Lowest level of a polyomino of 14 squares with free, attractive and repulsive walls

· · A B ·
C D E F G
H I J K ·
· L M N ·

In the union of these 14 unit squares, a particle has the energy ∫|∇ψ|² + ∮αψ², so that ∂ψ/∂n + αψ = 0 on the boundary. Here α = 5 along the top of CD; α = −1.5 along the left of A, the right of G and the bottom of G; and α = 0 (free, or Neumann) on every other wall. Bound the lowest eigenvalue λ, in the continuum, and decide its sign. Where is the coarse lower bound's slack?

Bounds are rounded outwards (lower ones down, upper ones up). Gaps come from the printed numbers.

A constant ψ gives λ ≤ (5×2 − 1.5×3)/14 = 11/28. Along a straight run of squares, the energy per unit probability is at least the lowest level of an interval with the same length and end coefficients.

direction | runs | length | α at the ends | level ≥
along x | AB | 2 | −1.5, 0 | −2.272
along x | CDEFG | 5 | −1.5, 0 | −2.251
along x | HIJK | 4 | 0, 0 | 0
along x | LMN | 3 | 0, 0 | 0
along y | AEJM, BFKN | 4 | 0, 0 | 0
along y | CH | 2 | 0, 5 | 0.510
along y | DIL | 3 | 0, 5 | 0.241
along y | G | 1 | −1.5, 0 | −2.631

No square's two runs are cheaper than G's, so slicing gives λ ≥ −4.882.

From above, try a piecewise bilinear ψ with these corner values:

 ·  ·  0  0  0  ·
 0  0  0  0  1  7
 0  0  0  0  2 19
 0  0  0  0  0  ·
 ·  0  0  0  0  ·

Summed over A to N, ∫|∇ψ|² = (0 + 4 + 0 + 0 + 0 + 16 + 1168 + 0 + 0 + 0 + 16 + 0 + 0 + 0)/6 = 602/3 and ∫ψ² = (0 + 4 + 0 + 0 + 0 + 28 + 2446 + 0 + 0 + 0 + 16 + 0 + 0 + 0)/36 = 1247/18. The integral of ψ² is 946/3 where α = −1.5 and 0 where α = 5. So λ ≤ −114/29 ≤ −3.931.

Hersch's method gives each shared edge its own number p, and adds p∫ψ² over that edge to the energy on one side and −p∫ψ² on the other, which changes nothing in total. Each square then separates into intervals with these Robin coefficients at their ends (α at walls), and λ is at least the lowest square's level. The table gives each interval's two coefficients and its ground state, with rounded constants and coordinates measured within the square, and adds up the exact levels, each rounded down.

square | x ends: ground state | y ends: ground state | level ≥
A | (−1.5, −2): cosh(2.24x − 0.81) | (0.5, 0): cos(0.653(1−y)) | −5.026 + 0.426 = −4.600
B | (2, 0): cos(1.08(1−x)) | (−2.3, 0): cosh(2.34(1−y)) | 1.159 − 5.489 = −4.330
C | (0, −2.4): cosh(2.44x) | (−0.2, 5): sin(1.17(1−y) + 0.23) | −5.939 + 1.372 = −4.567
D | (2.4, −2.7): cosh(2.70x + 1.4) | (0.7, 5): sin(1.65(1−y) + 0.32) | −7.298 + 2.730 = −4.568
E | (2.7, −1.9): sinh(1.88x + 0.86) | (−0.3, −0.5): cosh(0.932y − 0.33) | −3.552 − 0.870 = −4.422
F | (1.9, −2.8): cosh(2.80x + 0.82) | (2.4, 2.3): cos(1.82y − 0.92) | −7.863 + 3.320 = −4.543
G | (2.8, −1.5): sinh(1.45x + 0.57) | (−1.5, 0): cosh(1.62(1−y)) | −2.098 − 2.631 = −4.729
H | (0, −2.1): cosh(2.16x) | (0, 0.2): cos(0.433y) | −4.653 + 0.187 = −4.466
I | (2.1, −2): sinh(2.00x + 1.8) | (0.3, −0.7): cosh(0.836y + 0.38) | −3.993 − 0.700 = −4.693
J | (2, −2.5): cosh(2.50x + 1.1) | (2.2, 0.3): sin(1.28y + 0.53) | −6.269 + 1.628 = −4.641
K | (2.5, 0): cos(1.14(1−x)) | (2.2, −2.4): cosh(2.40y + 1.6) | 1.304 − 5.769 = −4.465
L | (0, −2): cosh(2.07x) | (0, −0.3): cosh(0.577y) | −4.266 − 0.333 = −4.599
M | (2, −0.4): sin(0.718x + 0.34) | (0, −2.2): cosh(2.25y) | 0.515 − 5.061 = −4.546
N | (0.4, 0): cos(0.593(1−x)) | (0, −2.2): cosh(2.25y) | 0.351 − 5.061 = −4.710

Hence λ ≥ −4.729, set by G. Subdividing tightens this. Each row below uses the optimal p on its grid for the lower bound, and Rayleigh–Ritz with piecewise biquadratic functions for the upper one. The best trial state's kinetic energy is 4.32. Graded parts grow as 1:3:5:… from both ends.

parts per side | numbers p | functions | lower | upper | gap/kinetic energy | time
1 | 19 | 75 | −4.724 | −4.632 | 2.1% | 9 ms
2 equal | 94 | 261 | −4.712 | −4.670 | 0.97% | 20 ms
4 graded | 412 | 969 | −4.692 | −4.680 | 0.28% | 50 ms
8 graded | 1720 | 3729 | −4.6857 | −4.6828 | 0.067% | 0.2 s
16 graded | 7024 | 14625 | −4.68388 | −4.68317 | 0.016% | 0.8 s

The attraction pulls λ below zero, which the bilinear trial state is the first to prove.

With undivided squares, the best p makes all 14 levels equal, and their Lagrange multipliers act as probabilities. On the best trial state the 14 inequalities have a total slack of −4.68317 − (−4.724) ≈ 0.041. The shares, uncertified, are:

square | multiplier | trial probability | slack
G | 98.2% | 98.4% | 38.7%
F | 1.5% | 1.3% | 33.0%
K | 0.1% | 0.2% | 23.4%
B | 0.2% | 0.1% | 4.6%
the other ten together | <0.1% | <0.1% | 0.3%